Building the Kantorovich potential of six electrons on 11 sites of a honeycomb lattice

A finite lattice model has six electrons, at most one per site. Along two unit vectors at 60°, the sites are A (1,0), B (3,0), C (1,1), D (2,1), E (0,2), F (2,2), G (3,2), H (0,3), J (1,3), K (1,4), L (0,5):

  A   B
   C D
  E   F G
   H J
      K
     L

The Coulomb pair energy 36/r is rounded to w = 36, 21, 18, 14, 12, 10, 10, 9, 8, 8 at squared distances r² = 1, 3, 4, 7, 9, 12, 13, 16, 19, 21. The mean occupations are ρ = A 0.9, B 0.9, C 0.6, D 0.8, E 0.4, F 0.6, G 0.8, H 0.3, J 0.3, K 0.3, L 0.1. A plan is a mixture of configurations (lists of occupied sites) with these means, and V is the least mean repulsion of any plan. No quantum state with these occupations has less.

The pair energies are
   B  C  D  E  F  G  H  J  K  L
A 18 36 21 21 14 10 14 12  9  8
B    21 36 14 21 18 12 14 10  8
C       36 36 21 14 21 18 12 10
D          21 36 21 18 21 14 10
E             18 12 36 21 14 12
F                36 21 36 21 14
G                   14 21 18 12
H                      36 21 18
J                         36 21
K                            36

Given any potential u on the sites, call a configuration's repulsion minus its sum of u its net energy. If c is the lowest of the 462 net energies, averaging gives V ≥ c + Σ u_i ρ_i. Start from the Hartree potential Σ_{j≠i} w_ij ρ_j, rounded: u = A 91, B 102, C 135, D 137, E 113, F 134, G 94, H 108, J 122, K 89, L 74. The lowest is BCEFJL, with c = 285 − 102 − 135 − 113 − 134 − 122 − 74 = −395, so V ≥ −395 + 668.2 = 273.2.

If every lowest configuration has at most k electrons in a set S, but ρ(S) > k, raising u on S by δ gains δ(ρ(S) − k), until a fuller configuration ties. Each step scans many sets for an S with a large gain. It lists the configurations that are lowest, then one that ties with them soonest and its present net energy. A site written twice counts double, and is raised by 2δ.
1. S = ABDFG has ρ = 4 but gets 2 from BCEFJL. ABCFHK has 3 there, at 272 − 91 − 102 − 135 − 134 − 108 − 89 = −387, so δ = 8. Now u = (99, 110, 135, 145, 113, 142, 102, 108, 122, 89, 74), c = −411, V ≥ 289.2.
2. S = ABCDFG has ρ = 4.6 but gets at most 4 from ABCFHK, ABCFHL, ABDEFL, ADEGJL, BCDFHL, BCEFJL. ABCFGH has 5 there, at 291 − 99 − 110 − 135 − 142 − 102 − 108 = −405, so δ = 6. Now u = (105, 116, 141, 151, 113, 148, 108, 108, 122, 89, 74), c = −435, V ≥ 292.8.
3. S = ABCDGK has ρ = 4.3 but gets at most 4 from ABCFGH, ABCFHK, ABCFHL, ABDEFL, BCDFHL. ABCFGK has 5 there, at 279 − 105 − 116 − 141 − 148 − 108 − 89 = −428, so δ = 7. Now u = (112, 123, 148, 158, 113, 148, 115, 108, 122, 96, 74), c = −463, V ≥ 294.9.
4. S = DFG has ρ = 2.2 but gets at most 2 from ABCFGH, ABCFGK, ABCFHK. ACDFGK has 3 there, at 319 − 112 − 148 − 158 − 148 − 115 − 96 = −458, so δ = 5. Now u = (112, 123, 148, 163, 113, 153, 120, 108, 122, 96, 74), c = −473, V ≥ 295.9.
5. S = BDL has ρ = 1.8 but gets 1 from ABCFGH, ABCFGK, ACDFGK. ABDEFK has 2 there, at 288 − 112 − 123 − 163 − 113 − 153 − 96 = −472, so δ = 1. Now u = (112, 124, 148, 164, 113, 153, 120, 108, 122, 96, 75), c = −474, V ≥ 296.7.
6. S = BDFG has ρ = 3.1 but gets 3 from ABCFGH, ABCFGK, ABDEFK, ABDEGJ, ACDFGK, BCDGHK. ABDFGH has 4 there, at 310 − 112 − 124 − 164 − 153 − 120 − 108 = −471, so δ = 3. Now u = (112, 127, 148, 167, 113, 156, 123, 108, 122, 96, 75), c = −483, V ≥ 297.
7. S = ABCDL has ρ = 3.3 but gets 3 from ABCFGH, ABCFGK, ABDEFK, ABDEGJ, ABDFGH, ACDFGK, BCDFGH, BCDGHK. ABCDGJ has 4 there, at 317 − 112 − 127 − 148 − 167 − 123 − 122 = −482, so δ = 1. Now u = (113, 128, 149, 168, 113, 156, 123, 108, 122, 96, 76), c = −486, V ≥ 297.3.
8. S = AABBCCDDEEFGGHKL has ρ = 10.1 but gets 10 from ABCDGJ, ABCFGH, ABCFGK, ABDEFK, ABDEGJ, ABDFGH, ACDFGK, ACDFGL, BCDFGH, BCDFGL, BCDGHK. ABDEFG has 11 there, at 317 − 113 − 128 − 168 − 113 − 156 − 123 = −484, so δ = 2. Now u = (117, 132, 153, 172, 117, 158, 127, 110, 122, 98, 78), c = −506, V ≥ 297.5.

The lowest configurations can now be mixed into ρ, and such a plan attains the bound:
probability | configuration | repulsion | sum of u
0.2 | ABCDGJ | 317 | 823
0.2 | ABCFGH | 291 | 797
0.2 | ABDEFK | 288 | 794
0.1 | ABDEFG | 317 | 823
0.1 | ABDEGJ | 281 | 787
0.1 | ACDFGL | 299 | 805
0.1 | BCDGHK | 286 | 792
Hence V = 0.2·317 + 0.2·291 + 0.2·288 + 0.1·317 + 0.1·281 + 0.1·299 + 0.1·286 = 297.5, which is 35.73 below the mean field, Σ_{i<j} w_ij ρ_i ρ_j = 333.23. Relative to that 35.73, the gap was 68% initially, 13% after step 2, 4.5% after step 4, 1.4% after step 6 and 0.56% after step 7.